What an optimal P, Q and G certificate looks like

Example 1: HS···H···SiH₃ with H1 1.44 Å from S and 1.86 Å from Si (doublet), in 6-31G*

The reacting complex HS···H···SiH₃, with H1 1.44 Å from S and 1.86 Å from Si, in a straight line. Its nuclei are fixed at these points, in Å:
H1 −0.043 −0.243 0
S −0.071 −1.683 0
H3 1.254 −1.764 0
Si −0.007 1.616 0
H5 −1.374 2.13 0
H6 0.691 2.09 −1.193
H7 0.691 2.09 1.193
We keep 15 electrons in 36 localized ROHF/6-31G* orbitals of the doublet, and freeze 20 core electrons. Filled in Hartree–Fock: 1 = σ(H1–S), 2 = sp(S), 3 = pz(S), 4 = σ(S–H3), 5 = σ(Si–H5), 6 = σ(Si–H6), 7 = σ(Si–H7). Half filled: 8 = p(S) − sp(Si). Empty: 9 = σ*(S–H1–Si), 10 = σ*(S–H3), 11 = σ*(Si–H5), 12 = σ*(Si–H6), 13 = σ*(Si–H7). Outer (empty, and beyond the valence shells): 14 = s on H1; 15–23 = s, px, py, pz, dxy, dyz, dz², dxz, dx²−y² on S; 24 = s on H3; 25–33 = s, px, py, pz, dxy, dyz, dz², dxz, dx²−y² on Si; 34 = s on H5; 35 = s on H6; 36 = s on H7.

H is the Hamiltonian in these orbitals, defined by its integrals rounded to doubles, and E₀ is its lowest doublet energy, in this finite basis and not the continuum. Energies are in millihartree, measured from the Hartree–Fock energy, rounded to −689.24198 hartree. Hartree–Fock means the solution that our iterations reach, which need not be the lowest. Bounds are proved, rounding errors included, and other numbers are only computed. The bounds are rounded outwards, and the windows between them come from the printed numbers. A solve can stop short of its optimum, usually by under 0.1 millihartree, so two solves of the same program can differ slightly.

A lower bound L comes from a semidefinite program that writes H − L as a sum of squares, plus terms that vanish at this electron number and spin. The P, Q and G conditions supply the squares O†O in which O is a sum of terms a_p a_q (P), of terms a†_p a†_q (Q), or of terms a†_p a_q and a constant (G). We take the state with S_z = S.

An upper bound comes from a trial state, for which we try two or more choices of orbitals and starting point, suggested by a rough solve of a larger program that also has squares of cubic operators, and keep the most promising. Apart from the bound, we compute the state's second-order perturbation correction, from a random sample of its terms if there are too many to sum.

A selected-CI trial state of about 500,000 determinants in localized orbitals gives E₀ ≤ −243.4, and second-order perturbation theory would lower its energy by 6.8. P, Q and G give E₀ ≥ −327.0, so the window between the bounds is 83.6 wide.

Each condition splits into blocks by the spin of O. Orbitals are numbered as above, with their spins. Every term of G has its Hartree–Fock mean subtracted. A block's weight is the sum of its squared coefficients, its rank counts its orthogonal squares that weigh over 1 millihartree, and its slack is the mean of its squares in the trial state. The slacks add up to the window, apart from rounding.
block | rank | weight | slack
same-spin P | 583 | 29000 | 7.32
opposite-spin P | 691 | 39000 | 16.85
same-spin Q | 0 | under 1 | 0.00
opposite-spin Q | 16 | 1600 | 5.00
spin-conserving G | 307 | 38000 | 43.89
spin-flip G | 219 | 12000 | 10.42

Let Z be a block's Gram matrix, so that its squares sum to Σ Z_AB A†B over its terms A and B. A term's weight is Z_AA. Completing the square on A splits off Z_AA O†O, with O = Σ_B (Z_AB/Z_AA) B. The bound is tight only if O nearly annihilates the ground state. If Hartree–Fock dominates that state, O is built mostly of terms that annihilate Hartree–Fock, and uses the other terms X to cancel what correlation leaves. If X is nearly orthogonal to the rest of those, its best coefficient is about −Σ_B c_B ⟨X†B⟩/⟨X†X⟩, where the c_B are the coefficients of the terms that annihilate Hartree–Fock. Below, means are in the trial state, in thousandths.

Same-spin P. Here are some of its heaviest terms.
term | orbitals | weight
a14↓ a1↓ | outer s(H1) and σ(H1–S) | 480
a34↓ a5↓ | outer s(H5) and σ(Si–H5) | 400
a35↓ a6↓ | outer s(H6) and σ(Si–H6) | 400
a34↑ a5↑ | outer s(H5) and σ(Si–H5) | 380
a36↑ a7↑ | outer s(H7) and σ(Si–H7) | 380
a14↑ a1↑ | outer s(H1) and σ(H1–S) | 360
a24↓ a4↓ | outer s(H3) and σ(S–H3) | 330
a24↑ a4↑ | outer s(H3) and σ(S–H3) | 300

Complete the square on a14↓ a1↓. Its largest terms are these.
term B | orbitals | coefficient | ⟨B†B⟩
a14↓ a1↓ | outer s(H1) and σ(H1–S) | 1.00 | 0.19
a9↓ a1↓ | σ*(S–H1–Si) and σ(H1–S) | 0.28 | 4.5
a14↓ a9↓ | outer s(H1) and σ*(S–H1–Si) | −0.12 | 0.0050
a14↓ a2↓ | outer s(H1) and sp(S) | −0.08 | 0.62
a25↓ a1↓ | outer s(Si) and σ(H1–S) | −0.05 | 0.81
With only the terms that annihilate Hartree–Fock, ⟨O†O⟩ would be 0.06. With all its terms it is 0.05.

Complete the square on a34↑ a5↑. Its largest terms are these.
term B | orbitals | coefficient | ⟨B†B⟩
a34↑ a5↑ | outer s(H5) and σ(Si–H5) | 1.00 | 0.12
a11↑ a5↑ | σ*(Si–H5) and σ(Si–H5) | 0.28 | 3.0
a34↑ a11↑ | outer s(H5) and σ*(Si–H5) | −0.19 | 0.011
a34↑ a8↑ | outer s(H5) and p(S) − sp(Si) | 0.17 | 1.2
a34↑ a6↑ | outer s(H5) and σ(Si–H6) | −0.09 | 1.2
a34↑ a7↑ | outer s(H5) and σ(Si–H7) | −0.09 | 1.2
a34↑ a25↑ | outer s(H5) and outer s(Si) | −0.05 | 0.0052
With only the terms that annihilate Hartree–Fock, ⟨O†O⟩ would be 0.04. With all its terms it is 0.04.

Opposite-spin P. Here are some of its heaviest terms.
term | orbitals | weight
a5↑ a34↓ | σ(Si–H5) and outer s(H5) | 370
a36↑ a7↓ | outer s(H7) and σ(Si–H7) | 370
a14↑ a1↓ | outer s(H1) and σ(H1–S) | 340
a24↑ a4↓ | outer s(H3) and σ(S–H3) | 340
a34↑ a34↓ | outer s(H5) | 330
a4↑ a24↓ | σ(S–H3) and outer s(H3) | 300
a24↑ a24↓ | outer s(H3) | 290
a1↑ a14↓ | σ(H1–S) and outer s(H1) | 260

Complete the square on a5↑ a34↓. The largest term of O that doesn't annihilate Hartree–Fock is X = a5↑ a5↓, for σ(Si–H5), with ⟨X†X⟩ = 978. The largest that do are these.
term B | orbitals | coefficient | ⟨B†B⟩ | ⟨X†B⟩
a5↑ a34↓ | σ(Si–H5) and outer s(H5) | 1.00 | 0.25 | −4
a5↑ a11↓ | σ(Si–H5) and σ*(Si–H5) | 0.42 | 2.7 | 5
a11↑ a34↓ | σ*(Si–H5) and outer s(H5) | −0.30 | 0.13 | −10
a34↑ a34↓ | outer s(H5) | −0.26 | 0.68 | −25
a11↑ a11↓ | σ*(Si–H5) | −0.23 | 7.5 | −79
a8↑ a34↓ | p(S) − sp(Si) and outer s(H5) | 0.18 | 1.2 | 0
a34↑ a11↓ | outer s(H5) and σ*(Si–H5) | −0.14 | 0.11 | −9
a5↑ a33↓ | σ(Si–H5) and outer dx²−y²(Si) | 0.13 | 0.94 | 1
These suggest −(−1.00·4 + 0.42·5 + 0.30·10 + 0.26·25 + 0.23·79 + 0.14·9 + 0.13·1)/978 = −0.028 for the coefficient of X, and the certificate has −0.031.
With only the terms that annihilate Hartree–Fock, ⟨O†O⟩ would be 0.94. With all its terms it is 0.08.

Complete the square on a14↑ a1↓. The largest term of O that doesn't annihilate Hartree–Fock is X = a1↑ a1↓, for σ(H1–S), with ⟨X†X⟩ = 969. The largest that do are these.
term B | orbitals | coefficient | ⟨B†B⟩ | ⟨X†B⟩
a14↑ a1↓ | outer s(H1) and σ(H1–S) | 1.00 | 0.68 | −11
a9↑ a1↓ | σ*(S–H1–Si) and σ(H1–S) | 0.40 | 9.9 | 37
a1↑ a14↓ | σ(H1–S) and outer s(H1) | −0.31 | 0.31 | −1
a14↑ a9↓ | outer s(H1) and σ*(S–H1–Si) | −0.26 | 0.13 | −9
a14↑ a14↓ | outer s(H1) | −0.19 | 0.19 | −13
These suggest −(−1.00·11 + 0.40·37 + 0.31·1 + 0.26·9 + 0.19·13)/969 = −0.009 for the coefficient of X, and the certificate has −0.020.
With only the terms that annihilate Hartree–Fock, ⟨O†O⟩ would be 0.53. With all its terms it is 0.22.

Opposite-spin Q. Here are some of its heaviest terms.
term | orbitals | weight
a†5↑ a†5↓ | σ(Si–H5) | 230
a†6↑ a†6↓ | σ(Si–H6) | 230
a†4↑ a†4↓ | σ(S–H3) | 210
a†2↑ a†2↓ | sp(S) | 140
a†1↑ a†1↓ | σ(H1–S) | 140
a†3↑ a†3↓ | pz(S) | 96
a†2↑ a†3↓ | sp(S) and pz(S) | 61
a†3↑ a†2↓ | pz(S) and sp(S) | 42

Complete the square on a†5↑ a†5↓. The largest term of O that doesn't annihilate Hartree–Fock is X = a†11↑ a†11↓, for σ*(Si–H5), with ⟨X†X⟩ = 986. The largest that do are these.
term B | orbitals | coefficient | ⟨B†B⟩ | ⟨X†B⟩
a†5↑ a†5↓ | σ(Si–H5) | 1.00 | 11.6 | −79
a†8↑ a†5↓ | p(S) − sp(Si) and σ(Si–H5) | 0.06 | 2.7 | −18
a†11↑ a†5↓ | σ*(Si–H5) and σ(Si–H5) | −0.05 | 8.4 | −5
a†5↑ a†11↓ | σ(Si–H5) and σ*(Si–H5) | −0.04 | 8.8 | −17
a†6↑ a†6↓ | σ(Si–H6) | 0.04 | 11.5 | −11
a†7↑ a†7↓ | σ(Si–H7) | 0.04 | 11.5 | −11
a†8↑ a†11↓ | p(S) − sp(Si) and σ*(Si–H5) | −0.04 | 22.4 | −8
These suggest −(−1.00·79 − 0.06·18 + 0.05·5 + 0.04·17 − 0.04·11 − 0.04·11 + 0.04·8)/986 = 0.081 for the coefficient of X, and the certificate has 0.096.
With only the terms that annihilate Hartree–Fock, ⟨O†O⟩ would be 11.8. With all its terms it is 2.8.

Spin-conserving G. Here are some of its heaviest terms.
term | orbitals | weight
a†1↓ a14↓ | outer s(H1) → σ(H1–S) | 530
a†1↑ a14↑ | outer s(H1) → σ(H1–S) | 400
a†4↓ a24↓ | outer s(H3) → σ(S–H3) | 390
a†5↓ a34↓ | outer s(H5) → σ(Si–H5) | 370
a†6↓ a35↓ | outer s(H6) → σ(Si–H6) | 370
a†5↑ a34↑ | outer s(H5) → σ(Si–H5) | 340
a†4↑ a24↑ | outer s(H3) → σ(S–H3) | 320
a†1↓ a9↓ | σ*(S–H1–Si) → σ(H1–S) | 260

Complete the square on a†1↓ a14↓. The largest term of O that doesn't annihilate Hartree–Fock is X = a†9↑ a1↑, for σ(H1–S) → σ*(S–H1–Si), with ⟨X†X⟩ = 972. The largest that do are these.
term B | orbitals | coefficient | ⟨B†B⟩ | ⟨X†B⟩
a†1↓ a14↓ | outer s(H1) → σ(H1–S) | 1.00 | 0.51 | −12
a†1↑ a14↑ | outer s(H1) → σ(H1–S) | 0.40 | 0.60 | 0
a†1↓ a9↓ | σ*(S–H1–Si) → σ(H1–S) | 0.26 | 8.2 | −74
a†1↑ a9↑ | σ*(S–H1–Si) → σ(H1–S) | 0.12 | 10.1 | 0
a†9↓ a14↓ | outer s(H1) → σ*(S–H1–Si) | −0.12 | 0.69 | 0
a†9↑ a14↑ | outer s(H1) → σ*(S–H1–Si) | −0.10 | 1.1 | −11
a†1↓ a1↓ | σ(H1–S) | −0.08 | 23.3 | −2
These suggest −(−1.00·12 − 0.26·74 + 0.10·11 + 0.08·2)/972 = 0.031 for the coefficient of X, and the certificate has 0.033.
With only the terms that annihilate Hartree–Fock, ⟨O†O⟩ would be 2.6. With all its terms it is 0.40.

Complete the square on a†5↑ a34↑. The largest term of O that doesn't annihilate Hartree–Fock is X = a†34↓ a5↓, for σ(Si–H5) → outer s(H5), with ⟨X†X⟩ = 983. The largest that do are these.
term B | orbitals | coefficient | ⟨B†B⟩ | ⟨X†B⟩
a†5↑ a34↑ | outer s(H5) → σ(Si–H5) | 1.00 | 1.2 | −25
a†5↓ a34↓ | outer s(H5) → σ(Si–H5) | 0.32 | 1.2 | 0
a†5↑ a11↑ | σ*(Si–H5) → σ(Si–H5) | 0.27 | 8.8 | −10
a†5↓ a33↓ | outer dx²−y²(Si) → σ(Si–H5) | −0.23 | 0.73 | 0
a†11↑ a34↑ | outer s(H5) → σ*(Si–H5) | −0.17 | 1.3 | 0
a†8↑ a34↑ | outer s(H5) → p(S) − sp(Si) | 0.17 | 0.12 | −5
a†5↓ a29↓ | outer dxy(Si) → σ(Si–H5) | 0.13 | 0.81 | 0
These suggest −(−1.00·25 − 0.27·10 − 0.17·5)/983 = 0.029 for the coefficient of X, and the certificate has 0.035.
With only the terms that annihilate Hartree–Fock, ⟨O†O⟩ would be 3.5. With all its terms it is 0.37.

Spin-flip G. Here are some of its heaviest terms.
term | orbitals | weight
a†1↓ a14↑ | outer s(H1) → σ(H1–S) | 280
a†4↓ a24↑ | outer s(H3) → σ(S–H3) | 260
a†5↓ a34↑ | outer s(H5) → σ(Si–H5) | 260
a†7↓ a36↑ | outer s(H7) → σ(Si–H7) | 260
a†7↑ a36↓ | outer s(H7) → σ(Si–H7) | 260
a†4↑ a24↓ | outer s(H3) → σ(S–H3) | 230
a†1↑ a14↓ | outer s(H1) → σ(H1–S) | 190
a†1↓ a9↑ | σ*(S–H1–Si) → σ(H1–S) | 110

Complete the square on a†1↓ a14↑. The largest term of O that doesn't annihilate Hartree–Fock is X = a†9↓ a1↑, for σ(H1–S) → σ*(S–H1–Si), with ⟨X†X⟩ = 977. The largest that do are these.
term B | orbitals | coefficient | ⟨B†B⟩ | ⟨X†B⟩
a†1↓ a14↑ | outer s(H1) → σ(H1–S) | 1.00 | 0.51 | 9
a†1↓ a9↑ | σ*(S–H1–Si) → σ(H1–S) | 0.31 | 11.5 | 74
a†1↓ a25↑ | outer s(Si) → σ(H1–S) | −0.09 | 0.12 | 5
a†1↓ a23↑ | outer dx²−y²(S) → σ(H1–S) | −0.09 | 0.67 | −2
a†1↓ a21↑ | outer dz²(S) → σ(H1–S) | −0.07 | 0.48 | 0
a†2↓ a14↑ | outer s(H1) → sp(S) | −0.07 | 0.10 | 0
a†14↓ a14↑ | outer s(H1) | −0.06 | 1.0 | 0
a†2↓ a23↑ | outer dx²−y²(S) → sp(S) | 0.04 | 1.9 | −9
These suggest −(1.00·9 + 0.31·74 − 0.09·5 + 0.09·2 − 0.04·9)/977 = −0.032 for the coefficient of X, and the certificate has −0.038.
With only the terms that annihilate Hartree–Fock, ⟨O†O⟩ would be 1.6. With all its terms it is 0.20.

Complete the square on a†7↑ a36↓. The largest term of O that doesn't annihilate Hartree–Fock is X = a†13↑ a7↓, for σ(Si–H7) → σ*(Si–H7), with ⟨X†X⟩ = 980. The largest that do are these.
term B | orbitals | coefficient | ⟨B†B⟩ | ⟨X†B⟩
a†7↑ a36↓ | outer s(H7) → σ(Si–H7) | 1.00 | 1.0 | 10
a†7↑ a13↓ | σ*(Si–H7) → σ(Si–H7) | 0.40 | 7.1 | 78
a†8↑ a36↓ | outer s(H7) → p(S) − sp(Si) | 0.17 | 0.12 | 2
a†36↑ a36↓ | outer s(H7) | −0.14 | 0.61 | 0
a†7↑ a32↓ | outer dxz(Si) → σ(Si–H7) | 0.11 | 0.51 | 7
a†7↑ a30↓ | outer dyz(Si) → σ(Si–H7) | 0.09 | 0.35 | 4
a†7↑ a31↓ | outer dz²(Si) → σ(Si–H7) | 0.08 | 0.45 | 6
These suggest −(1.00·10 + 0.40·78 + 0.17·2 + 0.11·7 + 0.09·4 + 0.08·6)/980 = −0.044 for the coefficient of X, and the certificate has −0.048.
With only the terms that annihilate Hartree–Fock, ⟨O†O⟩ would be 3.1. With all its terms it is 0.11.

Example 2: H₁₂⁻ as a flat ring with equal angles and spacing 0.85 Å (doublet), in 6-31G

The definitions and methods carry over from above, with every symbol now referring to this example.

H₁₂⁻, as a flat ring with equal angles and spacing 0.85 Å. Its nuclei are fixed at these points, in Å:
H1 1.642 0 0
H2 1.422 0.821 0
H3 0.821 1.422 0
H4 0 1.642 0
H5 −0.821 1.422 0
H6 −1.422 0.821 0
H7 −1.642 0 0
H8 −1.422 −0.821 0
H9 −0.821 −1.422 0
H10 0 −1.642 0
H11 0.821 −1.422 0
H12 1.422 −0.821 0
We keep all 13 electrons in 24 localized ROHF/6-31G orbitals of the doublet. Filled in Hartree–Fock: 1 = σ(H2–H1–H12), 2 = σ(H2–H3–H4), 3 = σ(H4–H5–H6), 4 = σ(H6–H7–H8), 5 = σ(H8–H9–H10), 6 = σ(H10–H11–H12). Half filled: 7 = s(H2) − s(H4) + s(H6) − s(H8) + s(H10) − s(H12). Empty: 8 = σ*(H2–H1–H12), 9 = σ*(H3–H4–H5), 10 = σ*(H5–H6–H7), 11 = σ*(H7–H8–H9), 12 = σ*(H10–H11–H12). Outer (empty, and beyond the valence shells): 13 = s on H1; 14 = s on H2; 15 = s on H3; 16 = s on H4; 17 = s on H5; 18 = s on H6; 19 = s on H7; 20 = s on H8; 21 = s on H9; 22 = s on H10; 23 = s on H11; 24 = s on H12.

Energies are in millihartree, measured from the Hartree–Fock energy, rounded to −6.20404 hartree.

A selected-CI trial state of about 500,000 determinants in natural orbitals gives E₀ ≤ −176.8, and second-order perturbation theory would lower its energy by 2.4. P, Q and G give E₀ ≥ −232.2, so the window between the bounds is 55.4 wide.

block | rank | weight | slack
same-spin P | 219 | 17000 | 3.23
opposite-spin P | 268 | 23000 | 7.50
same-spin Q | 9 | 240 | 0.82
opposite-spin Q | 21 | 2200 | 5.17
spin-conserving G | 190 | 28000 | 29.79
spin-flip G | 140 | 10000 | 8.70

Same-spin P. Here are some of its heaviest terms.
term | orbitals | weight
a15↑ a2↑ | outer s(H3) and σ(H2–H3–H4) | 400
a17↓ a3↓ | outer s(H5) and σ(H4–H5–H6) | 270
a8↑ a1↑ | σ*(H2–H1–H12) and σ(H2–H1–H12) | 180
a12↑ a6↑ | σ*(H10–H11–H12) and σ(H10–H11–H12) | 180
a8↓ a1↓ | σ*(H2–H1–H12) and σ(H2–H1–H12) | 160
a12↓ a6↓ | σ*(H10–H11–H12) and σ(H10–H11–H12) | 160
a9↑ a2↑ | σ*(H3–H4–H5) and σ(H2–H3–H4) | 160
a11↑ a5↑ | σ*(H7–H8–H9) and σ(H8–H9–H10) | 150

Complete the square on a15↑ a2↑. Its largest terms are these.
term B | orbitals | coefficient | ⟨B†B⟩
a15↑ a2↑ | outer s(H3) and σ(H2–H3–H4) | 1.00 | 0.97
a9↑ a2↑ | σ*(H3–H4–H5) and σ(H2–H3–H4) | −0.47 | 11.5
a8↑ a2↑ | σ*(H2–H1–H12) and σ(H2–H3–H4) | 0.25 | 12.7
a15↑ a1↑ | outer s(H3) and σ(H2–H1–H12) | −0.10 | 2.1
a15↑ a3↑ | outer s(H3) and σ(H4–H5–H6) | −0.10 | 2.1
With only the terms that annihilate Hartree–Fock, ⟨O†O⟩ would be 0.21. With all its terms it is 0.20.

Complete the square on a17↓ a3↓. Its largest terms are these.
term B | orbitals | coefficient | ⟨B†B⟩
a17↓ a3↓ | outer s(H5) and σ(H4–H5–H6) | 1.00 | 0.50
a10↓ a3↓ | σ*(H5–H6–H7) and σ(H4–H5–H6) | −0.43 | 6.3
a9↓ a3↓ | σ*(H3–H4–H5) and σ(H4–H5–H6) | −0.36 | 6.2
a17↓ a10↓ | outer s(H5) and σ*(H5–H6–H7) | 0.13 | 0.026
a17↓ a11↓ | outer s(H5) and σ*(H7–H8–H9) | −0.11 | 0.029
With only the terms that annihilate Hartree–Fock, ⟨O†O⟩ would be 0.14. With all its terms it is 0.14.

Opposite-spin P. Here are some of its heaviest terms.
term | orbitals | weight
a24↑ a24↓ | outer s(H12) | 280
a15↑ a15↓ | outer s(H3) | 280
a5↑ a21↓ | σ(H8–H9–H10) and outer s(H9) | 280
a12↑ a12↓ | σ*(H10–H11–H12) | 220
a9↑ a9↓ | σ*(H3–H4–H5) | 210
a11↑ a11↓ | σ*(H7–H8–H9) | 210
a10↑ a10↓ | σ*(H5–H6–H7) | 200
a1↑ a8↓ | σ(H2–H1–H12) and σ*(H2–H1–H12) | 180

Complete the square on a24↑ a24↓. The largest term of O that doesn't annihilate Hartree–Fock is X = a1↑ a1↓, for σ(H2–H1–H12), with ⟨X†X⟩ = 978. The largest that do are these.
term B | orbitals | coefficient | ⟨B†B⟩ | ⟨X†B⟩
a24↑ a24↓ | outer s(H12) | 1.00 | 0.45 | −10
a8↑ a24↓ | σ*(H2–H1–H12) and outer s(H12) | −0.28 | 0.23 | −7
a12↑ a24↓ | σ*(H10–H11–H12) and outer s(H12) | −0.26 | 0.22 | 4
a24↑ a8↓ | outer s(H12) and σ*(H2–H1–H12) | −0.25 | 0.20 | −7
a24↑ a12↓ | outer s(H12) and σ*(H10–H11–H12) | −0.24 | 0.19 | 4
a8↑ a8↓ | σ*(H2–H1–H12) | 0.18 | 3.1 | −45
a12↑ a12↓ | σ*(H10–H11–H12) | 0.17 | 3.2 | −12
These suggest −(−1.00·10 + 0.28·7 − 0.26·4 + 0.25·7 − 0.24·4 − 0.18·45 − 0.17·12)/978 = 0.019 for the coefficient of X, and the certificate has 0.030.
With only the terms that annihilate Hartree–Fock, ⟨O†O⟩ would be 2.6. With all its terms it is 0.52.

Complete the square on a9↑ a9↓. The largest term of O that doesn't annihilate Hartree–Fock is X = a2↑ a2↓, for σ(H2–H3–H4), with ⟨X†X⟩ = 978. The largest that do are these.
term B | orbitals | coefficient | ⟨B†B⟩ | ⟨X†B⟩
a9↑ a9↓ | σ*(H3–H4–H5) | 1.00 | 3.3 | −40
a16↑ a16↓ | outer s(H4) | 0.46 | 0.45 | −10
a15↑ a15↓ | outer s(H3) | 0.39 | 0.75 | −26
a16↑ a9↓ | outer s(H4) and σ*(H3–H4–H5) | 0.36 | 0.29 | 4
a9↑ a16↓ | σ*(H3–H4–H5) and outer s(H4) | 0.36 | 0.36 | 5
a15↑ a9↓ | outer s(H3) and σ*(H3–H4–H5) | −0.26 | 0.27 | 11
These suggest −(−1.00·40 − 0.46·10 − 0.39·26 + 0.36·4 + 0.36·5 − 0.26·11)/978 = 0.056 for the coefficient of X, and the certificate has 0.110.
With only the terms that annihilate Hartree–Fock, ⟨O†O⟩ would be 10.9. With all its terms it is 1.8.

Same-spin Q. Here are some of its heaviest terms.
term | orbitals | weight
a†8↑ a†1↑ | σ*(H2–H1–H12) and σ(H2–H1–H12) | 14
a†12↑ a†6↑ | σ*(H10–H11–H12) and σ(H10–H11–H12) | 14
a†9↑ a†2↑ | σ*(H3–H4–H5) and σ(H2–H3–H4) | 11
a†7↓ a†3↓ | s(H2) − s(H4) + s(H6) − s(H8) + s(H10) − s(H12) and σ(H4–H5–H6) | 11
a†11↑ a†5↑ | σ*(H7–H8–H9) and σ(H8–H9–H10) | 11

Complete the square on a†8↑ a†1↑. The largest term of O that doesn't annihilate Hartree–Fock is X = a†13↑ a†8↑, for outer s(H1) and σ*(H2–H1–H12), with ⟨X†X⟩ = 982. The largest that do are these.
term B | orbitals | coefficient | ⟨B†B⟩ | ⟨X†B⟩
a†8↑ a†1↑ | σ*(H2–H1–H12) and σ(H2–H1–H12) | 1.00 | 7.8 | −10
a†12↑ a†6↑ | σ*(H10–H11–H12) and σ(H10–H11–H12) | 0.91 | 7.8 | 0
a†9↑ a†2↑ | σ*(H3–H4–H5) and σ(H2–H3–H4) | −0.81 | 8.1 | 0
a†11↑ a†5↑ | σ*(H7–H8–H9) and σ(H8–H9–H10) | −0.66 | 8.2 | 0
a†10↑ a†3↑ | σ*(H5–H6–H7) and σ(H4–H5–H6) | −0.55 | 8.5 | 0
These suggest −(−1.00·10)/982 = 0.010 for the coefficient of X, and the certificate has 0.011.
With only the terms that annihilate Hartree–Fock, ⟨O†O⟩ would be 14.0. With all its terms it is 13.4.

Opposite-spin Q. Here are some of its heaviest terms.
term | orbitals | weight
a†3↑ a†3↓ | σ(H4–H5–H6) | 200
a†6↑ a†7↓ | σ(H10–H11–H12) and s(H2) − s(H4) + s(H6) − s(H8) + s(H10) − s(H12) | 25
a†1↑ a†6↓ | σ(H2–H1–H12) and σ(H10–H11–H12) | 23
a†7↑ a†7↓ | s(H2) − s(H4) + s(H6) − s(H8) + s(H10) − s(H12) | 22
a†7↑ a†6↓ | s(H2) − s(H4) + s(H6) − s(H8) + s(H10) − s(H12) and σ(H10–H11–H12) | 20
a†1↑ a†8↓ | σ(H2–H1–H12) and σ*(H2–H1–H12) | 15
a†6↑ a†12↓ | σ(H10–H11–H12) and σ*(H10–H11–H12) | 14
a†8↑ a†1↓ | σ*(H2–H1–H12) and σ(H2–H1–H12) | 14

Complete the square on a†3↑ a†3↓. The largest term of O that doesn't annihilate Hartree–Fock is X = a†10↑ a†10↓, for σ*(H5–H6–H7), with ⟨X†X⟩ = 976. The largest that do are these.
term B | orbitals | coefficient | ⟨B†B⟩ | ⟨X†B⟩
a†3↑ a†3↓ | σ(H4–H5–H6) | 1.00 | 6.3 | −34
a†4↑ a†4↓ | σ(H6–H7–H8) | 0.18 | 6.3 | −33
a†2↑ a†2↓ | σ(H2–H3–H4) | 0.18 | 6.3 | −10
a†4↑ a†3↓ | σ(H6–H7–H8) and σ(H4–H5–H6) | 0.12 | 1.2 | 0
a†2↑ a†3↓ | σ(H2–H3–H4) and σ(H4–H5–H6) | 0.12 | 1.2 | 9
a†7↑ a†4↓ | s(H2) − s(H4) + s(H6) − s(H8) + s(H10) − s(H12) and σ(H6–H7–H8) | 0.11 | 3.8 | −10
These suggest −(−1.00·34 − 0.18·33 − 0.18·10 + 0.12·9 − 0.11·10)/976 = 0.043 for the coefficient of X, and the certificate has 0.065.
With only the terms that annihilate Hartree–Fock, ⟨O†O⟩ would be 9.2. With all its terms it is 2.3.

Spin-conserving G. Here are some of its heaviest terms.
term | orbitals | weight
a†3↑ a17↑ | outer s(H5) → σ(H4–H5–H6) | 410
a†1↓ a13↓ | outer s(H1) → σ(H2–H1–H12) | 320
a†1↑ a8↑ | σ*(H2–H1–H12) → σ(H2–H1–H12) | 300
a†6↑ a12↑ | σ*(H10–H11–H12) → σ(H10–H11–H12) | 300
a†2↑ a9↑ | σ*(H3–H4–H5) → σ(H2–H3–H4) | 270
a†1↓ a8↓ | σ*(H2–H1–H12) → σ(H2–H1–H12) | 260
a†6↓ a12↓ | σ*(H10–H11–H12) → σ(H10–H11–H12) | 260
a†2↓ a9↓ | σ*(H3–H4–H5) → σ(H2–H3–H4) | 240

Complete the square on a†3↑ a17↑. The largest term of O that doesn't annihilate Hartree–Fock is X = a†17↓ a3↓, for σ(H4–H5–H6) → outer s(H5), with ⟨X†X⟩ = 984. The largest that do are these.
term B | orbitals | coefficient | ⟨B†B⟩ | ⟨X†B⟩
a†3↑ a17↑ | outer s(H5) → σ(H4–H5–H6) | 1.00 | 1.4 | −26
a†3↓ a17↓ | outer s(H5) → σ(H4–H5–H6) | 0.63 | 1.5 | 0
a†3↑ a10↑ | σ*(H5–H6–H7) → σ(H4–H5–H6) | −0.38 | 4.1 | 10
a†3↑ a9↑ | σ*(H3–H4–H5) → σ(H4–H5–H6) | −0.31 | 3.3 | 7
a†3↓ a10↓ | σ*(H5–H6–H7) → σ(H4–H5–H6) | −0.19 | 3.5 | 0
a†3↓ a3↓ | σ(H4–H5–H6) | −0.16 | 15.6 | −1
a†3↓ a9↓ | σ*(H3–H4–H5) → σ(H4–H5–H6) | −0.15 | 2.8 | 0
a†3↑ a3↑ | σ(H4–H5–H6) | −0.13 | 12.7 | 0
These suggest −(−1.00·26 − 0.38·10 − 0.31·7 + 0.16·1)/984 = 0.032 for the coefficient of X, and the certificate has 0.048.
With only the terms that annihilate Hartree–Fock, ⟨O†O⟩ would be 7.2. With all its terms it is 0.86.

Complete the square on a†1↑ a8↑. The largest term of O that doesn't annihilate Hartree–Fock is X = a†8↓ a1↓, for σ(H2–H1–H12) → σ*(H2–H1–H12), with ⟨X†X⟩ = 980. The largest that do are these.
term B | orbitals | coefficient | ⟨B†B⟩ | ⟨X†B⟩
a†1↑ a8↑ | σ*(H2–H1–H12) → σ(H2–H1–H12) | 1.00 | 4.9 | −45
a†1↑ a13↑ | outer s(H1) → σ(H2–H1–H12) | 0.66 | 1.4 | −12
a†1↓ a8↓ | σ*(H2–H1–H12) → σ(H2–H1–H12) | 0.60 | 3.9 | 0
a†1↓ a13↓ | outer s(H1) → σ(H2–H1–H12) | 0.42 | 1.5 | 0
a†1↓ a1↓ | σ(H2–H1–H12) | −0.27 | 15.6 | 14
a†1↑ a1↑ | σ(H2–H1–H12) | −0.24 | 12.7 | 2
These suggest −(−1.00·45 − 0.66·12 − 0.27·14 − 0.24·2)/980 = 0.058 for the coefficient of X, and the certificate has 0.090.
With only the terms that annihilate Hartree–Fock, ⟨O†O⟩ would be 10.9. With all its terms it is 2.5.

Spin-flip G. Here are some of its heaviest terms.
term | orbitals | weight
a†5↑ a21↓ | outer s(H9) → σ(H8–H9–H10) | 190
a†1↑ a8↓ | σ*(H2–H1–H12) → σ(H2–H1–H12) | 130
a†6↑ a12↓ | σ*(H10–H11–H12) → σ(H10–H11–H12) | 130
a†2↑ a9↓ | σ*(H3–H4–H5) → σ(H2–H3–H4) | 110
a†5↑ a11↓ | σ*(H7–H8–H9) → σ(H8–H9–H10) | 110
a†1↓ a8↑ | σ*(H2–H1–H12) → σ(H2–H1–H12) | 110
a†6↓ a12↑ | σ*(H10–H11–H12) → σ(H10–H11–H12) | 110
a†2↓ a9↑ | σ*(H3–H4–H5) → σ(H2–H3–H4) | 97

Complete the square on a†5↑ a21↓. The largest term of O that doesn't annihilate Hartree–Fock is X = a†21↑ a5↓, for σ(H8–H9–H10) → outer s(H9), with ⟨X†X⟩ = 983. The largest that do are these.
term B | orbitals | coefficient | ⟨B†B⟩ | ⟨X†B⟩
a†5↑ a21↓ | outer s(H9) → σ(H8–H9–H10) | 1.00 | 1.2 | 26
a†5↑ a11↓ | σ*(H7–H8–H9) → σ(H8–H9–H10) | −0.47 | 2.8 | −11
a†5↑ a12↓ | σ*(H10–H11–H12) → σ(H8–H9–H10) | 0.28 | 0.94 | 3
a†11↑ a21↓ | outer s(H9) → σ*(H7–H8–H9) | −0.13 | 1.7 | 0
a†4↑ a21↓ | outer s(H9) → σ(H6–H7–H8) | −0.09 | 0.15 | −2
a†6↑ a21↓ | outer s(H9) → σ(H10–H11–H12) | −0.09 | 0.15 | −2
These suggest −(1.00·26 + 0.47·11 + 0.28·3 + 0.09·2 + 0.09·2)/983 = −0.033 for the coefficient of X, and the certificate has −0.042.
With only the terms that annihilate Hartree–Fock, ⟨O†O⟩ would be 2.8. With all its terms it is 0.38.

Complete the square on a†2↓ a9↑. The largest term of O that doesn't annihilate Hartree–Fock is X = a†9↓ a2↑, for σ(H2–H3–H4) → σ*(H3–H4–H5), with ⟨X†X⟩ = 981. The largest that do are these.
term B | orbitals | coefficient | ⟨B†B⟩ | ⟨X†B⟩
a†2↓ a9↑ | σ*(H3–H4–H5) → σ(H2–H3–H4) | 1.00 | 5.0 | 40
a†2↓ a8↑ | σ*(H2–H1–H12) → σ(H2–H3–H4) | −0.39 | 1.7 | −1
a†2↓ a15↑ | outer s(H3) → σ(H2–H3–H4) | −0.35 | 1.3 | −11
a†3↓ a9↑ | σ*(H3–H4–H5) → σ(H4–H5–H6) | 0.23 | 2.7 | −1
a†15↓ a15↑ | outer s(H3) | 0.21 | 1.6 | 0
a†3↓ a16↑ | outer s(H4) → σ(H4–H5–H6) | 0.21 | 0.72 | 9
a†7↓ a16↑ | outer s(H4) → s(H2) − s(H4) + s(H6) − s(H8) + s(H10) − s(H12) | −0.15 | 1.7 | 0
These suggest −(1.00·40 + 0.39·1 + 0.35·11 − 0.23·1 + 0.21·9)/981 = −0.047 for the coefficient of X, and the certificate has −0.071.
With only the terms that annihilate Hartree–Fock, ⟨O†O⟩ would be 7.5. With all its terms it is 2.0.